Density-matrix conditions for a 12-site piece of the triangular lattice in the attractive Hubbard model

The sites, with one orbital each, lie on a triangular grid:

         1
       2   3
 4   5   6   7   8
   9      10
        11  12

The 18 nearest-neighbour bonds are 1–2–3, 4–5–6–7–8, 10–11–12, 1–3, 2–5, 2–6, 3–6, 3–7, 4–9, 5–9, 6–10, 7–10 and 10–12. The Hamiltonian is H = −t Σ hᵢⱼ + U Σ nᵢ↑nᵢ↓, where hᵢⱼ = Σσ (c†ᵢσ cⱼσ + h.c.) hops along a bond. Here t = 1 and U = −4, so energies are in units of t.

We bound E₀, the lowest energy of this finite lattice model with 11 electrons and any spin, by minimizing ⟨H⟩ under conditions that every two-electron density matrix obeys. The dual solutions are verified in interval arithmetic.

Bounds are rounded outwards (lower ones down, upper ones up). Gaps, gains and their percentages come from the printed numbers.

The one-electron levels are −3.611, −2.219, −1.814, −1.033, −0.229, 0.320, 1 (three times), 1.673, 1.770 and 2.143, so 11 free electrons leave an open shell, with one in the orbital at 0.320. The best determinant found gives E₀ ≤ −28.721 and a Lanczos vector of spin 1/2 over 731,808 determinants gives E₀ ≤ −30.486, a correlation energy of 1.765.

Averaged over spin rotations and the four permutations of the sites that preserve H, the one- and two-electron density matrices have 2967 distinct entries, which fix ⟨H⟩ and are tied by ⟨Σnᵢ⟩ = 11 and ⟨c†c(Σnᵢ − 11)⟩ = 0. Condition D asks for ⟨A†A⟩ ≥ 0 for every combination A of products cc, which gives blocks of 78 singlet and 66 triplet pairs. Alone, it lets all 55 electron pairs take the ground state of two electrons with the one-body terms divided by 10. That energy is at least −4.0417 for a singlet and −0.5831 for a triplet, so E₀ ≥ 55×(−4.0417) = −222.2935. This puts 4.28 electrons in one orbital.

Q does the same for c†c†, and G for c†c less a constant, with 144 charge and 144 spin operators. T1 and T2 ask for ⟨A†A + AA†⟩ ≥ 0 with A made of ccc or of c†cc, in which three-electron terms cancel. Here their terms lie on at most two sites or on one of the 31 connected triples. Symmetry splits the blocks further.

conditions | largest block | seconds | E₀ ≥ | gap/correlation energy
DQ | 57 | 8.8 | −221.082 | 10799%
DG | 102 | 16 | −31.955 | 83%
DQG | 102 | 17 | −31.706 | 69%
DQG + T1 | 144 | 16 | −31.636 | 65%
DQG + T2 terms within a bond | 102 | 16 | −31.700 | 69%
DQG + T2 terms on any two sites | 286 | 20 | −31.514 | 58%
DQG + T1 + T2 | 442 | 59 | −31.359 | 49%

The optima found violate the missing conditions by these lowest eigenvalues, for A with a unit vector of coefficients over distinct products of spin orbitals.

optimum | Q (singlet, triplet) | G (charge, spin) | T1 (spin ½, 3/2) | T2 (spin ½, 3/2)
D | −2.2, −2.1 | −13, −19 | −2.9, −2.8 | −19, −19
DQ | imposed | −4.5, −4.5 | −0.49, −0.41 | −4.5, −4.5
DG | −0.11, −0.030 | imposed | −0.049, −0.014 | −0.10, −0.049
DQG | imposed | imposed | −0.036, −0.018 | −0.049, −0.033
DQG + T1 | imposed | imposed | imposed | −0.037, −0.023

A most violated T2 operator at the DQG optimum has 1%, 74% and 25% of its weight on one, two and three sites. Of the 0.347 that T1 and T2 gain together, T1 alone brings 20% and T2 within bonds 2%. Taking one block out of DQG lowers its unrounded bound by 189.108 for G's spin block, 0.192 for Q's singlets, 0.061 for G's charge block, 0.046 for D's singlets, 0.002 for D's triplets and 0.001 for Q's triplets. Some of the uncertified optimal moments compare with the symmetry-averaged trial state's as follows.

moment | DQ | DQG | all five | trial state
⟨n₁⟩ | 0.956 | 1.219 | 1.229 | 1.319
⟨n₂⟩ | 0.889 | 0.806 | 0.804 | 0.744
⟨n₃⟩ | 0.887 | 0.692 | 0.690 | 0.579
⟨n₄⟩ | 0.938 | 0.815 | 0.817 | 0.791
⟨n₅⟩ | 0.889 | 0.925 | 0.888 | 0.859
⟨n₁↑n₁↓⟩ | 4.771 | 0.521 | 0.521 | 0.540
⟨n₂↑n₂↓⟩ | 4.434 | 0.293 | 0.280 | 0.202
⟨n₃↑n₃↓⟩ | 4.427 | 0.244 | 0.230 | 0.147
⟨n₄↑n₄↓⟩ | 4.684 | 0.315 | 0.310 | 0.270
⟨n₅↑n₅↓⟩ | 4.431 | 0.345 | 0.309 | 0.254
⟨h₁₂⟩ | 0.077 | 0.842 | 0.826 | 0.875
⟨h₁₃⟩ | 0.082 | 0.932 | 0.939 | 1.001
⟨h₂₃⟩ | 0.068 | 0.652 | 0.656 | 0.679
⟨h₂₅⟩ | 0.102 | 0.764 | 0.767 | 0.788
⟨h₂₆⟩ | 0.080 | 0.683 | 0.694 | 0.723
⟨S₁·S₂⟩ | −0.003 | −0.045 | −0.047 | −0.048
⟨S₁·S₃⟩ | −0.003 | −0.052 | −0.057 | −0.062
⟨S₂·S₃⟩ | −0.002 | −0.029 | −0.033 | −0.032
⟨S₂·S₅⟩ | −0.006 | −0.035 | −0.041 | −0.036
natural occupation 5 | 1.000 | 1.629 | 1.601 | 1.752
natural occupation 6 | 0.947 | 0.933 | 0.944 | 0.965
natural occupation 7 | 0.903 | 0.244 | 0.249 | 0.167

As U varies, the first three rungs give these lower bounds.

U | best determinant | trial spin | E₀ ≤ | DQ | DG | DQG | last gap/correlation energy
−4 | −28.721 | 1/2 | −30.486 | −221.082 | −31.955 | −31.706 | 69%
1 | −14.977 | 1/2 | −15.141 | −15.821 | −15.239 | −15.210 | 42%
2 | −12.538 | 1/2 | −13.185 | −14.911 | −13.514 | −13.442 | 40%
4 | −8.552 | 1/2 | −10.314 | −13.916 | −11.260 | −11.136 | 47%
8 | −5.407 | 1/2 | −7.391 | −13.018 | −9.263 | −9.101 | 86%
16 | −3.691 | 1/2 | −5.417 | −12.328 | −8.193 | −7.834 | 140%